Excited levels of a Coulomb potential with core polarization, bounded by tangent power laws

In the continuum in three dimensions, H = −½∇² + V(r) in atomic units, with V(r) = −1/r − 0.5/(r² + 4)². A level (n,ℓ) has n radial nodes and angular momentum ℓ. Bound (0,5), (1,4), (2,2), (3,1), (2,3), (4,0), (3,4), (0,12) and (8,1), with errors relative to each level's binding energy.

Bounds are rounded outwards (lower ones down, upper ones up). Errors and gaps come from the printed numbers.

Here V′ = 1/r² + 2r/(4 + r²)³ is positive, and V″ = −2/r³ + 2/(4 + r²)³ − 12r²/(4 + r²)⁴. If V is a convex function of h(r), each tangent c + a h lies below V and bounds every level from below, by min–max. Concavity gives upper bounds. Any contact radius t is valid. The tables round the best t, and give the tangent's a and c, the level in the potential a h, and the bound that results. Errors are measured from the middle of the node count's intervals, in the last table.

For h = r², rV″ − V′ = −3/r² − 12r³/(4 + r²)⁴ is negative, so V is concave in h. Then a = 0.5/t³ + 1/(4 + t²)³ and c = −1.5/t − 0.5/(4 + t²)² − t²/(4 + t²)³. The oscillator gives E ≤ c + M√(0.5a), with M = 4n + 2ℓ + 3. This is best where t³V′ = t + 2t⁴/(4 + t²)³ equals 0.25M².
level | M | t | a | c | level of a h | upper | error
(0,5) | 13 | 42 | 6.749×10⁻⁶ | −0.03571 | 0.02388 | −0.0118 | 15%
(1,4) | 15 | 56 | 2.847×10⁻⁶ | −0.02679 | 0.01790 | −0.0088 | 37%
(2,2) | 15 | 56 | 2.847×10⁻⁶ | −0.02679 | 0.01790 | −0.0088 | 56%
(3,1) | 17 | 72 | 1.3396×10⁻⁶ | −0.02083 | 0.01391 | −0.0069 | 66%
(2,3) | 17 | 72 | 1.3396×10⁻⁶ | −0.02083 | 0.01391 | −0.0069 | 50%
(4,0) | 19 | 90 | 6.859×10⁻⁷ | −0.01667 | 0.01113 | −0.0055 | 73%
(3,4) | 23 | 132 | 2.174×10⁻⁷ | −0.011364 | 0.007583 | −0.00378 | 52%
(0,12) | 27 | 182 | 8.294×10⁻⁸ | −0.008242 | 0.005498 | −0.00274 | 7.4%
(8,1) | 37 | 340 | 1.272×10⁻⁸ | −0.004412 | 0.002951 | −0.00146 | 71%

For h = −1/r^(3/2), rV″ + 5V′/2 = 0.5/r² + 7r/(4 + r²)³ − 12r³/(4 + r²)⁴ is positive, so V is convex in h. Then a = 2√t (1 + 2t³/(4 + t²)³)/3 and c = (−2/t − 3/(4 + t²)² + 8t²/(4 + t²)³)/6. By scaling, E ≥ c + 0.5ε(2a)⁴, where ε is a node-count bound for −∇² − 1/r^(3/2).
level | ε | t | a | c | level of a h | lower | error
(0,5) | −0.0000026274 | 34 | 3.8875 | −0.009803 | −0.004801 | −0.01461 | 5.2%
(1,4) | −0.0000036803 | 31 | 3.712 | −0.01075 | −0.00559 | −0.0164 | 18%
(2,2) | −0.00002039 | 17.3 | 2.774 | −0.01926 | −0.00966 | −0.0290 | 45%
(3,1) | −0.00003862 | 14 | 2.496 | −0.02379 | −0.01199 | −0.0358 | 78%
(2,3) | −0.0000054596 | 27 | 3.464 | −0.01234 | −0.00629 | −0.0187 | 35%
(4,0) | −0.00008987 | 10.5 | 2.1636 | −0.03169 | −0.01575 | −0.0475 | 136%
(3,4) | −0.0000010267 | 47 | 4.5705 | −0.007092 | −0.003584 | −0.01068 | 37%
(0,12) | −0.000000023398 | 165 | 8.5635 | −0.0020202 | −0.0010066 | −0.003027 | 2.3%
(8,1) | −0.0000011117 | 46 | 4.52165 | −0.007246 | −0.003718 | −0.01097 | 119%

For h = −1/√r, rV″ + 3V′/2 = −0.5/r² + 5r/(4 + r²)³ − 12r³/(4 + r²)⁴ is negative, so V is concave in h. Then a = 2/√t + 4t^(5/2)/(4 + t²)³ and c = 1/t − 0.5/(4 + t²)² + 4t²/(4 + t²)³. By scaling, E ≤ c + 0.5ε(2a)^(4/3), where ε is a node-count bound for −∇² − 1/√r.
level | ε | t | a | c | level of a h | upper | error
(0,5) | −0.1413 | 37 | 0.32881 | 0.027029 | −0.040403 | −0.01337 | 3.7%
(1,4) | −0.13768 | 40 | 0.3162 | 0.02500 | −0.03737 | −0.0123 | 11%
(2,2) | −0.14919 | 32 | 0.3536 | 0.03125 | −0.04700 | −0.0157 | 22%
(3,1) | −0.14401 | 35 | 0.33808 | 0.02857 | −0.04273 | −0.0141 | 30%
(2,3) | −0.13398 | 44 | 0.3015 | 0.02273 | −0.03413 | −0.0114 | 18%
(4,0) | −0.13863 | 40 | 0.3162 | 0.02500 | −0.03763 | −0.0126 | 37%
(3,4) | −0.11021 | 79 | 0.225018 | 0.012658 | −0.019004 | −0.00634 | 19%
(0,12) | −0.084964 | 172 | 0.152499 | 0.0058140 | −0.0087217 | −0.002907 | 1.7%
(8,1) | −0.088177 | 154 | 0.161165 | 0.006494 | −0.009744 | −0.00325 | 35%

A validated node count gives the true levels. They are shown with the gap between the best bounds above and the uncertified mean radius:
level | E between | envelope gap | ⟨r⟩
(0,5) | −0.0138895 and −0.0138893 | 8.9% | 39.0
(1,4) | −0.0138905 and −0.0138904 | 30% | 44.0
(2,2) | −0.020036 and −0.020035 | 66% | 34.4
(3,1) | −0.0201030 and −0.0201029 | 108% | 36.3
(2,3) | −0.0138944 and −0.0138943 | 53% | 48.0
(4,0) | −0.0200985 and −0.0200984 | 174% | 37.3
(3,4) | −0.007814 and −0.007813 | 56% | 86.0
(0,12) | −0.0029586 and −0.0029585 | 4.1% | 175
(8,1) | −0.005013 and −0.005012 | 154% | 149

Of the eight steps between these levels in order of energy, the envelopes prove (0,5) < (3,4) and (8,1) < (0,12). Concavity in r² itself (Baumgartner–Grosse–Martin) puts (2,2) below (1,4) and (3,1) below (2,3), in fact by 0.0061 and 0.0062.